The ground-state spin of Mn₁₁ as a polyhedron of 6 triangles and 6 quadrilaterals

Sites 1, 2, 3, 4, 8, 9, 10, 11 are Mn³⁺ (s = 2); sites 5, 6, 7 are Mn⁴⁺ (s = 3/2). H = Σ J Sᵢ·Sⱼ over 21 bonds (model values, cm⁻¹):
J = 20 on 1–2, 1–3, 1–4, 2–7, 3–6, 4–5, 5–11, 6–9, 7–8, 8–10, 9–10, 10–11
J = 10 on 5–6, 5–7, 6–7
J = 4 on 2–3, 2–4, 3–4, 8–9, 8–11, 9–11
Without diagonalizing, which total spin from 1/2 to 41/2 has the least energy E(S)? M is the total Sᶻ.

Bounds are rounded outwards (lower ones down, upper ones up). Differences and the percentage come from the printed bounds.

Lieb–Mattis fails on the loop 1–2–3–1, with its 3 antiferromagnetic bonds. A best collinear state turns 2, 3, 4, 8, 9, 11 down and frustrates 9 bonds, for an energy −1003.5 + 2×163.5 = −676.5 and |M| = 7/2.

S(A) sums the spins on the sites A, and a ⊗ b → c gives the sizes of two spins and of their sum. In a coupled state Sᵢ acts as gᵢS(A) (projection theorem), with g = 1 at first. Joining A to B adds the energy K times the product S(A)·S(B), where K = Σ J gᵢgⱼ over the bonds between them:
  Align S(1,10) to 4: g = 1/2.
  Align S(2,8) to 4: g = 1/2.
  Align S(3,9) to 4: g = 1/2.
  Align S(4,11) to 4: g = 1/2.
  S(3,9) with S₆, 4 ⊗ 3/2 → 5/2: product (8.75 − 20 − 3.75)/2 = −7.5, K = 2×20×(1/2) = 20, energy −150; g scales by (20 − 7.5)/8.75 = 10/7 and −3/7.
  S(4,11) with S₅, 4 ⊗ 3/2 → 5/2: product (8.75 − 20 − 3.75)/2 = −7.5, K = 2×20×(1/2) = 20, energy −150; g scales by (20 − 7.5)/8.75 = 10/7 and −3/7.
  S(2,8) with S₇, 4 ⊗ 3/2 → 5/2: product (8.75 − 20 − 3.75)/2 = −7.5, K = 2×20×(1/2) = 20, energy −150; g scales by (20 − 7.5)/8.75 = 10/7 and −3/7.
  S(2,7,8) with S(4,5,11), 5/2 ⊗ 5/2 → 5: product (30 − 8.75 − 8.75)/2 = 6.25, K = 2×4×(5/7)×(5/7) + 10×(−3/7)×(−3/7) = 290/49, energy 3625/98; g scales by 1/2 and 1/2.
  S(2,4,5,7,8,11) with S(3,6,9), 5 ⊗ 5/2 → 15/2: product (63.75 − 30 − 8.75)/2 = 12.5, K = 4×4×(5/14)×(5/7) + 2×10×(−3/7)×(−3/14) = 290/49, energy 3625/49; g scales by (30 + 12.5)/63.75 = 2/3 and 1/3.
  S(1,10) with S(2…9,11), 4 ⊗ 15/2 → 7/2: product (15.75 − 20 − 63.75)/2 = −34, K = 6×20×(5/21)×(1/2) = 100/7, energy −3400/7.
So min E ≤ −3×150 + 3625/98 + 3625/49 − 3400/7 = −80825/98, with S = 7/2. A matrix-product state certifies E(7/2) ≤ −859.43. Any sector with a lower bound above that is out.

Split H − 96M into solvable pieces, whose minima add up to a lower bound. M′ is a piece's own M:
  4 S₁·S₂ − 8M′ is least at 2 ⊗ 2 → 1: 4×(−5) − 8×1 = −28; likewise S₁·S₃, S₁·S₄, S₈·S₁₀, S₉·S₁₀ and S₁₀·S₁₁
  20 S₂·S₇ − 40M′ is least at 2 ⊗ 3/2 → 3/2: 20×(−3) − 40×(3/2) = −120; likewise S₃·S₆, S₄·S₅, S₅·S₁₁, S₆·S₉ and S₇·S₈
  4 S₁·S(2,3) − 12M′ is least at 2 ⊗ 4 → 2: 4×(−10) − 12×2 = −64; likewise S₁·S(2,4), S₁·S(3,4), S₁₀·S(8,9), S₁₀·S(8,11) and S₁₀·S(9,11)
  2 S(1,2,3)² − 12M′ is least at spin 2: 2×6 − 12×2 = −12; likewise S(1,2,4)², S(1,3,4)², S(8,9,10)², S(8,10,11)² and S(9,10,11)²
  5 S(5,6,7)² − 16M′ is least at spin 3/2: 5×3.75 − 16×(3/2) = −5.25
Bonds in several pieces get their full J: 5×4 = 20 on 1–2 (and bonds equivalent by symmetry). The pieces' fields total 6×12 + 3×8 = 96 on 1, 10; 40 + 4×12 + 8 = 96 on 2, 3, 4, 8, 9, 11; 2×40 + 16 = 96 on 5, 6, 7. Subtract the squares' s(s+1) terms, 272.25. The sum is −6×28 − 6×120 − 6×64 − 6×12 − 5.25 − 272.25 = −1621.5, so at M = S, E(S) ≥ −1621.5 + 96S. That reaches −859.43 at S ≈ 7.94, and excludes S ≥ 17/2.

A moment bound minimizes ⟨H⟩ requiring only ⟨O†O⟩ ≥ 0 for spin polynomials O of a given degree (at degree 3, scalars and vectors on connected sites), and that S² acts as S(S+1) in the moments used. Optimality adds two facts about a sector's lowest state: ⟨[H, Sᵢ·Sⱼ×Sₖ]⟩ = 0, and ⟨[O, [H, O]]⟩ ≥ 0 for O = Σ c Sᵢ·Sⱼ. Certified bounds on E(S) (costs are for S = 7/2), with a dash where one wasn't run:
S | multiplets | degree 1 (10 moments, <0.1 s) ≥ | degree 2 (181, 0.2 s) ≥ | + optimality (181, 0.4 s) ≥ | + degree 3 (1023, 2 s) ≥ | trial ≤
1/2 | 102,190 | −1004.00 | −820.90 | – | – | –
3/2 | 190,860 | −1030.83 | −839.18 | – | – | –
5/2 | 255,320 | −1048.80 | −855.23 | −854.20 | −847.34 | −844.50
7/2 | 289,756 | −1055.65 | −867.00 | −865.61 | −860.27 | −859.43
9/2 | 293,960 | −1043.81 | −838.48 | −836.52 | −829.37 | −823.53
11/2 | 272,660 | −1009.93 | −794.51 | – | – | –
13/2 | 233,800 | −957.63 | −739.86 | – | – | –
15/2 | 186,372 | −895.13 | −675.65 | – | – | –
The spins not listed are already excluded.

Degree 1 removes none; degree 2 removes S = 1/2, 3/2, 5/2 and 9/2 to 15/2. E(7/2) is enclosed to 0.84 cm⁻¹ (0.098% of 859.43). So the ground state has S = 7/2, as the collinear state suggests. The lowest level of another spin lies between −847.34 + 859.43 = 12.09 and −844.5 + 860.27 = 15.77 cm⁻¹ higher.

Uncertified mean ⟨Sᶻᵢ⟩ at M = S = 7/2 in the last relaxation (trial state in brackets): −1.46 (−1.46) on {1,10}, 1.48 (1.48) on {2,3,4,8,9,11}, −0.81 (−0.82) on {5,6,7}. Over all sites they add up to M, apart from rounding.